A particle in a convex hexagon

The vertices are A(3, 0), B(9, 1), C(7, 3), D(3, 4), E(1, 3) and F(0, 1). Bound the lowest eigenvalue λ of the continuum −∇² with hard walls.

Bounds are rounded outwards (lower ones down, upper ones up), and mean energies are rounded up. Gaps and errors come from the printed bounds.

Each side has a linear function d that vanishes on it, and a point's distance from it is d/|∇d|.

side | function | length | value at (3, 2) | length/distance
AB | d₁ = 6y + 3 − x | √37 | 12 | 37/12
BC | d₂ = 10 − x − y | 2√2 | 5 | 4/5
CD | d₃ = 19 − x − 4y | √17 | 8 | 17/8
DE | d₄ = x + 5 − 2y | √5 | 4 | 5/4
EF | d₅ = 2x + 1 − y | √5 | 5 | 1
FA | d₆ = x + 3y − 3 | √10 | 6 | 5/3

The area is S = 22.5, the perimeter P = 20.669, and the last column adds up to Q = 9.9250. As 3d₁ + 2d₃ + 5d₄ = 72, the inradius is R ≤ 72/(3√37 + 2√17 + 5√5) ≤ 1.912. With j = 2.4048255… the first zero of J₀, the classical inequalities for convex regions give:

name | inequality | bound
Hersch | λ ≥ (π/2R)² | 0.6749
Makai | λ ≥ (πP/4S)² | 0.5205
Faber–Krahn | λ ≥ πj²/S | 0.8074
Pólya–Szegő | λ ≤ j²Q/2S | 1.276
Pólya | λ ≤ (πP/2S)² | 2.083

Next, |∇ψ|² = (1/2)(∂xψ − ∂yψ)² + (1/2)(∂xψ + ∂yψ)². The longest chords in these directions are (24/7)×(1, −1) (between D and (45/7, 4/7)) and (16/5)×(1, 1) (between A and (31/5, 16/5)). On a chord t×v, the squared derivative along v costs at least π²/t², so λ ≥ π²(49/1152 + 25/512) ≥ 0.9017.

Barta's bound is the infimum of −∇²φ/φ for a positive φ. With φ = d₁^0.7 d₃ d₅^0.6 d₆^0.3 that ratio is

7.77/d₁² + 1.2/d₅² + 2.1/d₆² + 32.2/(d₁d₃) + 6.72/(d₁d₅) − 7.14/(d₁d₆) − 2.4/(d₃d₅) + 7.8/(d₃d₆) + 0.36/(d₅d₆).

Exact Bernstein coefficients on 14 triangles show it to be at least 0.611. At (3, 2.3), where d = (13.8, 4.7, 6.8, 3.4, 4.7, 6.9), it is 0.6132. This bound is below Faber–Krahn's.

Crouzeix–Raviart elements prove λ₂ ≥ 1.87, so Temple's bound is mean − variance/(1.87 − mean). The trial states are d₁d₂d₃d₄d₅d₆ times a polynomial. The mean energy and variance below belong to the polynomial that is best for Temple, and Rayleigh's upper bound has its own.

degree | terms | mean | variance | Temple | Rayleigh | gap/Rayleigh | time
0 | 1 | 1.382 | 1.50 | no bound | 1.382 | – | 6 ms
1 | 3 | 1.178 | 0.794 | 0.030 | 1.167 | 97% | 8 ms
2 | 6 | 1.170 | 0.527 | 0.417 | 1.119 | 63% | 9 ms
4 | 15 | 1.211 | 0.339 | 0.696 | 1.097 | 37% | 20 ms
6 | 28 | 1.204 | 0.282 | 0.780 | 1.092 | 29% | 30 ms
8 | 45 | 1.197 | 0.242 | 0.837 | 1.0894 | 23% | 40 ms

Lehmann–Goerisch with 946 quintic finite-element functions gives 1.087865 ≤ λ ≤ 1.087866. Measured from the latter, Temple's error at degree 8 is about 160 times Rayleigh's. At A, with 152.1°, ψ grows as r^1.18, but these polynomials as r².